A moment hierarchy for spins 1 on a trivalent cage of 4 quadrilaterals, 4 pentagons and 4 hexagons

All 20 sites have spin s = 1. H = Σ J Sᵢ·Sⱼ over 30 bonds:
J = 1 on the path 1–2–…–20, 1–5, 1–7, 2–9, 3–10, 4–13, 6–15, 8–17, 11–18, 12–19, 14–20, 16–20
It has 3.5×10⁹ states and 8 site symmetries. Enclose its ground-state energy E₀.

Bounds are rounded outwards (lower ones down, upper ones up). Gaps and percentages come from the printed bounds.

Luttinger–Tisza. As a matrix, J + diag(μ) ⪰ 0 for μ = 2.13 on {1,2,19,20}, 2.77 on {3,4,5,7,8,9,12,13,14,16,17,18} and 3 on {6,10,11,15}. Then H + ½Σ μSᵢ² is a sum of squares, and E₀ ≥ −½Σ μ s(s+1) = −½(4×2.13×2 + 12×2.77×2 + 4×3×2) ≥ −53.760. With s² instead, unentangled states have ⟨H⟩ ≥ −26.880.

Or split H into solvable pieces and their symmetry images, and add up the minima. S(A) sums the spins on the sites A:
  0.5 S₁·S(2,5,7) ≥ −0.5×1×(3 + 1) = −2; likewise S₂·S(1,3,9), S₁₉·S(12,18,20) and S₂₀·S(14,16,19)
  0.5 S₃·S(2,4,10) ≥ −0.5×1×(3 + 1) = −2 [8 images]
  0.5 S₄·S(3,5,13) ≥ −0.5×1×(3 + 1) = −2; likewise S₈·S(7,9,17), S₁₃·S(4,12,14) and S₁₇·S(8,16,18)
  0.5 S₆·S(5,7,15) ≥ −0.5×1×(3 + 1) = −2; likewise S₁₀·S(3,9,11), S₁₁·S(10,12,18) and S₁₅·S(6,14,16)
Pairs in several pieces get their full J: 2×0.5 = 1 on 1–2, 1–5, 3–4, 3–10, 4–13, 6–15 (and pairs equivalent by symmetry). So E₀ ≥ −4×2 − 8×2 − 4×2 − 4×2 = −40. Luttinger–Tisza's optimum would make 0.5 S₆·S(5,7,15) ≈ −3.0, below its minimum.

Singlets on 1–7, 2–9, 3–10, 4–13, 5–6, 8–17, 11–18, 12–19, 14–20, 15–16 give E₀ ≤ −10×2 = −20.

Matrix-product states of spin 0 keeping 10, 30, 100 and 300 multiplets (14 s) certify E₀ ≤ −33.929, −34.470, −34.618 and −34.624. From below, minimize ⟨H⟩ over moments that obey ⟨O†O⟩ ≥ 0 for O in a growing span of operators, and two commutator conditions that any ground state meets. Quadratics are Sᵢ·Sⱼ, Sᵢ×Sⱼ and the symmetric traceless tensors SᵢᵃSⱼᵇ (also with i = j). Gaps are relative to the best trial energy, −34.624:
  the identity and the 20 spins, which is Luttinger–Tisza with the best μ (36 moments, <0.1 s): E₀ ≥ −53.754, gap 55%
  + quadratics on the 30 bonds (331 moments, 0.2 s): E₀ ≥ −36.469, gap 5.3%
  + quadratics on 82 pairs within distance 2 (1296 moments, 3 s): E₀ ≥ −36.122, gap 4.3%
  + quadratics on all 190 pairs (2503 moments, 19 s): E₀ ≥ −35.705, gap 3.1%
  + ⟨[H, Sᵢ·Sⱼ×Sₖ]⟩ = 0 (2503 moments, 17 s): E₀ ≥ −35.662, gap 3.0%
  + ⟨[O†, [H, O]]⟩ ≥ 0 (2503 moments, 60 s): E₀ ≥ −35.492, gap 2.5%
So −1.7746 ≤ E₀/20 ≤ −1.7312. Entanglement gains at least −26.88 + 34.624 = 7.744, and the enclosure's width, 0.868, is 11% of that.

The quadratics gain 18.049 in reaching −35.705. That bound falls to −37.070 (8% of the gain lost) without Sᵢ·Sⱼ, falls to −43.017 (41% of the gain lost) without Sᵢ×Sⱼ and falls to −35.738 (under 1% of the gain lost) without the tensors.

Uncertified mean ⟨Sᵢ·Sⱼ⟩ in the last relaxation (trial state in brackets), for 48 of the 190 pairs:
  distance 1: −0.773 (−0.658) on 2 pairs like 1–2, −1.236 (−1.202) on 8 pairs like 1–5, −1.095 (−1.070) on 8 pairs like 3–4, −1.285 (−1.272) on 8 pairs like 3–10, −1.313 (−1.292) on 2 pairs like 4–13, −1.196 (−1.189) on 2 pairs like 6–15
  distance 2: 0.093 (0.035) on 8 pairs like 1–3
  distance 3: −0.053 (−0.033) on 4 pairs like 1–10
  distance 4: −0.008 (−0.013) on 4 pairs like 1–11
  distance 5: 0.243 (0.289) on 2 pairs like 1–19
The pieces' gap of 16% arises as the trial state's unrounded correlations give 0.5 S₁·S(2,5,7) ≈ −1.53 against −2, 0.5 S₃·S(2,4,10) ≈ −1.77 against −2, 0.5 S₄·S(3,5,13) ≈ −1.72 against −2 and 0.5 S₆·S(5,7,15) ≈ −1.87 against −2.

With ⟨H⟩ at most the trial energy, quadratics and commutators certify that in any ground state ⟨Sᵢ·Sⱼ⟩, averaged over the 2 pairs like 1–2, is in [−1.472, 0.335], which leaves its sign open. Likewise S(S+1) ≤ 6.3, so the total spin is at most 2.